Josephson-coupled rotors on a graph of seven sites and eight bonds

Each site has an angle θᵢ of period 2π, with Lᵢ = −i∂/∂θᵢ and θᵢⱼ = θᵢ − θⱼ. Enclose the lowest eigenvalue E₀ of
  (a) H = 2L₁² + 2L₂² + L₃² + L₄² + 2L₅² + L₆² + L₇² − 6 cos θ₁₂ − 6 cos θ₁₃ − 30 cos θ₂₄ − 60 cos θ₃₄ − 6 cos θ₃₅ − 60 cos θ₄₆ − 30 cos θ₅₆ − 30 cos θ₆₇
  (b) H = 2L₁² + 2L₂² + 2L₃² + 3L₄² + 3L₅² + L₆² + 3L₇² − 60 cos θ₁₂ − 8 cos θ₁₃ − 60 cos θ₂₄ − 60 cos θ₃₄ − 40 cos θ₃₅ − 8 cos θ₄₆ − 8 cos θ₅₆ − 60 cos θ₆₇
  (c) H = L₁² + 3L₂² + L₃² + 3L₄² + 3L₅² + L₆² + 2L₇² − 60 cos θ₁₂ − 20 cos θ₁₃ − 60 cos θ₂₄ − 20 cos θ₃₄ − 6 cos θ₃₅ − 20 cos θ₄₆ − 60 cos θ₅₆ − 6 cos θ₆₇

Bounds are rounded outwards (lower ones down, upper ones up). Percentages come from the rounded numbers as printed.

(a) For positive ψ, the least value of Hψ/ψ is a lower bound (Barta). Take ln ψ = (1/2) cos θ₁₂ + (1/2) cos θ₁₃ + (3/2) cos θ₂₄ + (5/2) cos θ₃₄ + (1/2) cos θ₃₅ + 2 cos θ₄₆ + (3/2) cos θ₅₆ + 2 cos θ₆₇. With aᵢⱼ for its coefficients and sᵢ = Σⱼ aᵢⱼ, Lᵢ²ψ/ψ = Σⱼ aᵢⱼ cos θᵢⱼ − (Σⱼ aᵢⱼ sin θᵢⱼ)², and by Cauchy–Schwarz the square is at most sᵢΣⱼ aᵢⱼ sin²θᵢⱼ. The sites have s = 1, 2, 7/2, 6, 2, 11/2, 2. For H = Σ CᵢLᵢ² − Σ Jᵢⱼ cos θᵢⱼ, a bond with cosine c then contributes at least −aᵢⱼ(Cᵢsᵢ + Cⱼsⱼ)(1 − c²) − [Jᵢⱼ − aᵢⱼ(Cᵢ + Cⱼ)]c:
  1–2: −3(1 − c²) − 4c ≥ −13/3, at c = 2/3
  1–3: −(11/4)(1 − c²) − (9/2)c ≥ −101/22, at c = 9/11
  2–4: −15(1 − c²) − (51/2)c ≥ −2067/80, at c = 17/20
  3–4: −(95/4)(1 − c²) − 55c ≥ −55, at c = 1
  3–5: −(15/4)(1 − c²) − (9/2)c ≥ −51/10, at c = 3/5
  4–6: −23(1 − c²) − 56c ≥ −56, at c = 1
  5–6: −(57/4)(1 − c²) − (51/2)c ≥ −975/38, at c = 17/19
  6–7: −15(1 − c²) − 26c ≥ −394/15, at c = 13/15
Adding the minima, E₀ ≥ −202.7864.

For an upper bound, take cos⁴(θ₁₂/2) cos⁸(θ₂₄/2) cos¹⁶(θ₃₄/2) cos¹⁶(θ₄₆/2) cos⁸(θ₅₆/2) cos¹⁰(θ₆₇/2). These bonds form a tree, so their angles are independent. A power n has ⟨cos θ⟩ = n/(n + 1), and adds n²/(8n − 4) to ⟨L²⟩ at each end. A bond outside the tree has the product of these means along its path, as the sines average to 0. So ⟨H⟩ = 4·(4/7) + 3·(16/15) + 2·(64/31) + 2·(64/31) + 3·(16/15) + 2·(25/19) − 6·(4/5) − 6·(4/5)·(8/9)·(16/17) − 30·(8/9) − 60·(16/17) − 6·(16/17)·(16/17)·(8/9) − 60·(16/17) − 30·(8/9) − 30·(10/11) ≤ −187.5119.

Hence −202.7864 ≤ E₀ ≤ −187.5119, a gap of 38% of the trial energy's height above the classical minimum (228 − 187.5119 = 40.4881).

(b) Take ln ψ = 2 cos θ₁₂ + (1/2) cos θ₁₃ + (3/2) cos θ₂₄ + (3/2) cos θ₃₄ + (3/2) cos θ₃₅ + (1/2) cos θ₄₆ + (1/2) cos θ₅₆ + (5/2) cos θ₆₇. The sites have s = 5/2, 7/2, 7/2, 7/2, 2, 7/2, 5/2. The bonds give
  1–2: −24(1 − c²) − 52c ≥ −52, at c = 1
  1–3: −6(1 − c²) − 6c ≥ −15/2, at c = 1/2
  2–4, 3–4: −(105/4)(1 − c²) − (105/2)c ≥ −105/2, at c = 1
  3–5: −(39/2)(1 − c²) − (65/2)c ≥ −793/24, at c = 5/6
  4–6: −7(1 − c²) − 6c ≥ −58/7, at c = 3/7
  5–6: −(19/4)(1 − c²) − 6c ≥ −505/76, at c = 12/19
  6–7: −(55/2)(1 − c²) − 50c ≥ −1105/22, at c = 10/11
Adding the minima, E₀ ≥ −262.6994.

For an upper bound, take cos¹⁰(θ₁₂/2) cos¹⁰(θ₂₄/2) cos¹⁰(θ₃₄/2) cos⁸(θ₃₅/2) cos⁴(θ₄₆/2) cos¹⁰(θ₆₇/2). So ⟨H⟩ = 4·(25/19) + 5·(25/19) + 5·(25/19) + 5·(16/15) + 4·(4/7) + 4·(25/19) − 60·(10/11) − 8·(10/11)·(10/11)·(10/11) − 60·(10/11) − 60·(10/11) − 40·(8/9) − 8·(4/5) − 8·(8/9)·(10/11)·(4/5) − 60·(10/11) ≤ −240.0163.

Hence −262.6994 ≤ E₀ ≤ −240.0163, a gap of 35% of the trial energy's height above the classical minimum (304 − 240.0163 = 63.9837).

(c) Take ln ψ = 2 cos θ₁₂ + (3/2) cos θ₁₃ + (3/2) cos θ₂₄ + (1/2) cos θ₃₄ + (1/2) cos θ₃₅ + (1/2) cos θ₄₆ + (5/2) cos θ₅₆ + (1/2) cos θ₆₇. The sites have s = 7/2, 7/2, 5/2, 5/2, 3, 7/2, 1/2. The bonds give
  1–2: −28(1 − c²) − 52c ≥ −365/7, at c = 13/14
  1–3: −9(1 − c²) − 17c ≥ −613/36, at c = 17/18
  2–4: −27(1 − c²) − 51c ≥ −613/12, at c = 17/18
  3–4: −5(1 − c²) − 18c ≥ −18, at c = 1
  3–5: −(23/4)(1 − c²) − 4c ≥ −593/92, at c = 8/23
  4–6: −(11/2)(1 − c²) − 18c ≥ −18, at c = 1
  5–6: −(125/4)(1 − c²) − 50c ≥ −205/4, at c = 4/5
  6–7: −(9/4)(1 − c²) − (9/2)c ≥ −9/2, at c = 1
Adding the minima, E₀ ≥ −218.4497.

For an upper bound, take cos¹²(θ₁₂/2) cos¹²(θ₁₃/2) cos¹⁰(θ₂₄/2) cos⁶(θ₄₆/2) cos¹⁰(θ₅₆/2) cos⁴(θ₆₇/2). So ⟨H⟩ = 4·(36/23) + 2·(36/23) + 6·(25/19) + 4·(9/11) + 4·(25/19) + 3·(4/7) − 60·(12/13) − 20·(12/13) − 60·(10/11) − 20·(12/13)·(12/13)·(10/11) − 6·(12/13)·(12/13)·(10/11)·(6/7)·(10/11) − 20·(6/7) − 60·(10/11) − 6·(4/5) ≤ −196.4574.

Hence −218.4497 ≤ E₀ ≤ −196.4574, a gap of 40% of the trial energy's height above the classical minimum (252 − 196.4574 = 55.5426).